The saturation field of the spin-1 XXZ chain with biquadratic exchange

Each site n ∈ ℤ has a spin Sₙ of length 1 (ħ = 1), and

H = H₀ − h Sᶻ_total, with H₀ = Σₙ [SˣₙSˣₙ₊₁ + SʸₙSʸₙ₊₁ + 0.5 SᶻₙSᶻₙ₊₁ − (Sₙ·Sₙ₊₁)²].

Bracket h_sat, the least h at which the polarized state is a ground state.

Bounds and percentage ranges are rounded outwards (lower ends down, upper ends up). Excesses come from the printed numbers.

The polarized state has ⟨H₀⟩ = 0.5 × 1 − 1 = −0.5 per site. A magnon (one spin lowered by a step) of momentum k costs h + T(k), with T(k) = −1 + 2 cos k.

With u = cos k, h + T = h + 2u − 1. This is h + 1 at k = 0 and h − 3 at k = π. Over all k, the largest root in h occurs at k = π. Below it a magnon lowers the energy, so h_sat ≥ h₁ = 3, where h + T = 2(u + 1).

N magnons that change H₀ by E prove h_sat ≥ −E/N. A site named twice is lowered twice. On Bloch sums of the magnon pairs S₁S₁, S₁S₂, S₁S₃ and S₁S₄ with momentum 0, H₀ changes by [[−6, 4, 0, 0], [4, −2.5, 2, 0], [0, 2, −2, 2], [0, 0, 2, −2]], with lowest level at most −8.8185, so h_sat ≥ 4.4092, above h₁. Each row below limits the span from the first magnon to the last, in sites, which cramps the larger N.

N | greatest span | states | momentum | mean span | h_sat ≥ | above h₁?
2 | 48 | 49 | 0 | 0.4 | 4.4102 | yes
3 | 24 | 324 | π | 6.1 | 3.9472 | yes
4 | 12 | 430 | 0 | 7.0 | 4.3679 | yes
5 | 8 | 378 | π | 5.9 | 4.0061 | yes
6 | 6 | 216 | 0 | 5.2 | 3.8021 | yes

The two magnons favour S₁S₁ (64%), S₁S₂ (32%) and S₁S₃ (3.4%), with the rest spread over other configurations.

From above, H is the sum of the translates of

K = Sˣ₁Sˣ₂ + Sʸ₁Sʸ₂ + (1/2) Sᶻ₁Sᶻ₂ − (S₁·S₂)² − h[(1/2) (Sᶻ₁ + Sᶻ₂)],

whose polarized state lies below all its states with 1, 2, 3 and 4 magnons beyond h ≈ 3.000, 5.1762, 1.000 and 0.000, so h_sat ≤ 5.177. Longer runs of sites, and added terms that cancel between translates, give these upper bounds:

cluster | equal shares | best terms added | excess over 4.4102 | time
S₁S₂ | 5.177 | 5.177 | 17% | 0.04 s
S₁S₂S₃ | 5.383 | 4.660 | 5.7% | 0.07 s
S₁…S₄ | 5.288 | 4.496 | 1.9% | 0.1 s
S₁…S₅ | 5.170 | 4.440 | 0.68% | 0.2 s

So 4.4102 ≤ h_sat ≤ 4.440, which exceeds h₁ by 47.0 to 48.0%. The lower bound comes from the row with N = 2 and greatest span 48, and the upper from the row S₁…S₅, by separate certificates that are not printed.

With coupling g on (Sₙ·Sₙ₊₁)², and 2, 3 and 4 magnons kept within spans of only 32, 16 and 10 sites, which can understate or hide their binding:

g | h₁ | reached at | from 2 to 4 magnons | best upper bound on S₁…S₅
−0.25 | 3 | k = π | not needed | 3.0001
−0.5 | 3 | k = π | 3.3045 (N = 2) | 3.3709
−1.5 | 3 | k = π | 5.6100 (N = 2) | 5.6242
−2 | 3 | k = π | 6.8340 (N = 2) | 6.8422
−3 | 3 | k = π | 9.3071 (N = 2) | 9.3108